Certified correlations of a spin-(½, 1) Heisenberg strip with two sites and two triangles per cell

Each cell n ∈ ℤ has spins aₙ and bₙ of lengths ½ and 1 (ħ = 1), and

H = Σₙ [aₙ·bₙ + bₙ·aₙ₊₁ + aₙ·aₙ₊₁ + 1.5 aₙ·aₙ₊₂].

Bound the mean of O = bₙ·bₙ₊₁, averaged over n, in every ground state, and then other correlations.

Bounds, including those on probabilities, are rounded outwards (lower ones down, upper ones up). Widths and probabilities come from the printed bounds.

The spectrum of O runs from −2 to 1. A matrix-product state of bond dimension χ = 48 has energy at most U = −1.4695 per cell. A ground state of H is a trial state for H + tΣₙO, so if that operator's energy is at least L(t), then t⟨O⟩ ≥ L(t) − U.

For t = 0.5, that operator is the sum of the translates of

K = 0.15 a₂·b₂ + 0.85 a₃·b₃ + 0.1 b₁·a₂ + 0.9 b₂·a₃ + 0.45 a₁·a₂ + 0.55 a₂·a₃ + 1.5 a₁·a₃ + 0.15 b₁·b₂ + 0.35 b₂·b₃.

The lowest sectors of K begin at −2.029 for total spin ½, −2.0315 for 3/2 and −1.709 for 5/2. So ⟨O⟩ ≥ (−2.032 + 1.4695)/0.5 ≥ −1.125.

For t = −1, take

K = 0.82 a₁·b₁ + 0.18 a₃·b₃ + 0.16 b₁·a₂ + 0.84 b₂·a₃ + 0.54 a₁·a₂ + 0.46 a₂·a₃ + 1.5 a₁·a₃ − 0.98 b₁·b₂ − 0.02 b₂·b₃.

The lowest sectors of K begin at −2.313 for total spin ½, −2.350 for 3/2 and −2.3893 for 5/2. So ⟨O⟩ ≤ (−2.390 + 1.4695)/(−1) ≤ 0.921.

Averaged over translations, any state's density matrix on the consecutive sites a₁, b₁, a₂, b₂, a₃, b₃, a₄, b₄, a₅ (written a₁…a₅) has equal marginals on its first and last seven spins. Minimizing the energy over all such matrices, at round values of t picked with hindsight from the optimization below, gives:

t | L(t) | ⟨O⟩
−0.5 | −1.740 | ≤ 0.541
−0.2 | −1.5687 | ≤ 0.496
−0.1 | −1.5507 | ≤ 0.812
0.1 | −1.5387 | ≥ −0.692
0.2 | −1.5456 | ≥ −0.381
0.5 | −1.715 | ≥ −0.491

With t optimized for each side, and shown rounded, the interval closes as follows. Each row rests on separate certificates, which are not printed. Widths are fractions of the operator's spectral range.

best cluster tried of each length, by L(0) | L(0) | best t (lower, upper) | ⟨O⟩ | width | time
a₁…a₃ | −1.921 | 0.8063, −1.26 | −1.617 to 0.919 | 85% | 0.05 s
a₁…b₃ | −1.717 | 0.3363, −0.826 | −0.982 to 0.853 | 61% | 0.08 s
b₁…b₄ | −1.695 | 0.29074, −0.575 | −0.928 to 0.823 | 58% | 0.2 s
a₁…b₄ | −1.695 | 0.29074, −0.4694 | −0.928 to 0.705 | 54% | 0.4 s
a₁…a₅ | −1.542 | 0.292, −0.2537 | −0.331 to 0.473 | 27% | 2 s

Without any U, a₁…a₅ allows −1.501 to 1; with U = −1.082 (χ = 1), −1.254 to 0.995; with U = −1.334 (χ = 2), −0.714 to 0.803; with U = −1.439 (χ = 4), −0.429 to 0.580; with U = −1.451 (χ = 8), −0.392 to 0.541.

The same method bounds other means. The last two columns, from the density matrix that gives L(0) and from the trial state, are uncertified.

operator | spectral range | proved on a₁…a₅ | width | at L(0) | trial state
aₙ·bₙ | 1.5 | −0.809 to −0.211 | 40% | −0.538 | −0.531
aₙ·aₙ₊₁ | 1 | −0.075 to 0.090 | 17% | 0.015 | 0.009
aₙ·aₙ₊₂ | 1 | −0.417 to −0.182 | 24% | −0.320 | −0.277
bₙ·bₙ₊₁ | 3 | −0.331 to 0.473 | 27% | 0.059 | 0.075
aₙ·bₙ₊₁ | 1.5 | 0.020 to 0.473 | 30% | 0.300 | 0.266
bₙ·bₙ₊₂ | 3 | −1.690 to −0.237 | 48% | −1.351 | −1.010
aₙ·bₙ₊₂ | 1.5 | 0.045 to 0.5 | 30% | 0.416 | 0.313
aₙ·aₙ₊₃ | 1 | −0.305 to 0.147 | 45% | −0.068 | −0.022
bₙ·bₙ₊₃ | 3 | −1.287 to 0.503 | 60% | −0.381 | −0.241

These averages over n have consequences. The spins aₙ and bₙ add up to ½ with mean probability 47.4 to 87.3%. The signs of ⟨aₙ·aₙ₊₁⟩, ⟨bₙ·bₙ₊₁⟩, ⟨aₙ·aₙ₊₃⟩ and ⟨bₙ·bₙ₊₃⟩ stay open.